Local energies of the spin-(1, ½) XXZ chain with a field along z

Each cell n ∈ ℤ has spins aₙ and bₙ of lengths 1 and ½ (ħ = 1), and

H = Σₙ [aˣₙbˣₙ + aʸₙbʸₙ + bˣₙaˣₙ₊₁ + bʸₙaʸₙ₊₁ + 3 (aᶻₙbᶻₙ + bᶻₙaᶻₙ₊₁) − 1.5 (aᶻₙ + bᶻₙ)].

Bound the ground-state energy per cell, e, by Barta's inequality with Jastrow functions.

Bounds are rounded outwards (lower ones down, upper ones and ⟨H⟩ up), but a fraction's decimal after ≈ is rounded to the nearest. Gaps come from the printed bounds.

Turning every aₙ by π about z leaves no positive off-diagonal element. The ground state is then nonnegative, so for any ψ > 0, e is an average of the local energy Hψ/ψ per cell over configurations, and at least its minimum. For spins of length s and z component m, put ψ = φ Π √binomial(2s, s + m). A step from m to m ± 1 then contributes s ∓ m in place of a square root. A pattern lists the sites in the order a₁, b₁, a₂, … and repeats. In patterns, +, 0 and − are m = 1, 0 and −1.

For φ = 1 the local energy is 0.75 on +↑, −5.75 on +↓, −1.75 on 0↑, −0.25 on 0↓, −4.25 on −↑ and −3 on +↓0↓, and a search of all patterns finds nothing lower than −5.75.

For φ = Πₙ u^(bᶻₙ) v^((aᶻₙ)²), lowering aᶻₙ and raising bᶻₙ multiplies φ by u v^(−2aᶻₙ + 1); lowering bᶻₙ and raising aᶻₙ₊₁, by u⁻¹ v^(2aᶻₙ₊₁ + 1) (with the values before the move).

pattern | local energy | at u = 3/5, v = 2
+↑ | 0.75 | 0.7500
+↓ | −3.75 − 2uv⁻¹ | −4.3500
0↑ | −0.75 − u⁻¹v | −4.0833
0↓ | 0.75 − uv | −0.4500
0↑−↑ | −1.5 − u⁻¹v⁻¹ − 0.5u⁻¹v | −4.0000

Each piece of the local energy depends on at most two consecutive spins, so a configuration is a path through overlapping words, and the lowest is a cycle. The table shows a few, including the lowest from a search of them all, the pattern +↓, so e ≥ −4.35.

For φ = Πₙ u^(bᶻₙ) v^(2 (aᶻₙbᶻₙ + bᶻₙaᶻₙ₊₁)), lowering aᶻₙ and raising bᶻₙ multiplies φ by u v^(−2bᶻₙ₋₁ + 2aᶻₙ + 2aᶻₙ₊₁ − 1); lowering bᶻₙ and raising aᶻₙ₊₁, by u⁻¹ v^(−2aᶻₙ − 2aᶻₙ₊₁ + 2bᶻₙ₊₁ − 1).

pattern | local energy | at u = 1/2, v = 2/3
+↑ | 0.75 | 0.7500
+↓ | −3.75 − 2uv⁴ | −3.9475
0↑ | −0.75 − u⁻¹ | −2.7500
0↓ | 0.75 − u | 0.2500
−↑ | −2.25 − 2u⁻¹v⁴ | −3.0401
+↑0↓ | −0.75 − 0.25u⁻¹v⁻⁴ − 0.75u | −3.6563
0↑−↑ | −1.5 − 1.5u⁻¹v² | −2.8333

With words of four spins, the search finds no cycle below the pattern +↓, so e ≥ −1279/324 ≈ −3.9475.

A matrix-product state of bond dimension 16 gives e ≤ −3.915697. Each row below optimizes one factor for every product of z components of its type, but for the conserved total, whose factor affects only ⟨H⟩ and is tuned for that. Distances count places in the order above. The factors printed above were simplified, so a row of the same type can do better. A gap is the distance to −3.915697 as a fraction of |e| ≈ 3.915697.

products | factors | e ≥ | gap | some lowest patterns | ⟨H⟩ in ψ | time without ⟨H⟩
one site | 2 | −4.312 | 10% | +↓, 0↑ | −1.774 | 0.01 s
pairs, distance ≤ 1 | 4 | −3.9206 | 0.13% | +↓, 0↑, +↑0↓ | −3.460 | 0.04 s
pairs, distance ≤ 2 | 6 | −3.9205 | 0.12% | +↓, 0↑, +↑0↓ | −3.466 | 0.04 s
pairs, distance ≤ 3 | 8 | −3.9186 | 0.074% | +↓, 0↑, +↑0↓+↓ | −3.477 | 0.09 s
pairs, distance ≤ 4 | 10 | −3.9186 | 0.074% | +↓, 0↑, +↑0↓+↓ | −3.479 | 0.2 s
degree ≤ 4, distance ≤ 1 | 6 | −3.9206 | 0.13% | +↓, 0↑, +↑0↓ | −3.460 | 0.02 s
degree ≤ 4, distance ≤ 2 | 16 | −3.9205 | 0.12% | +↓, 0↑, +↑0↓ | −3.772 | 0.2 s

So local energies and that state give −3.9186 ≤ e ≤ −3.915697. The lower bound comes from the optimized factors of the row “pairs, distance ≤ 4”, by a separate certificate that is not printed. For comparison, locally translation-invariant density matrices on seven spins give e ≥ −3.915703 (2 s). Altogether, with those density matrices, −3.915703 ≤ e ≤ −3.915697.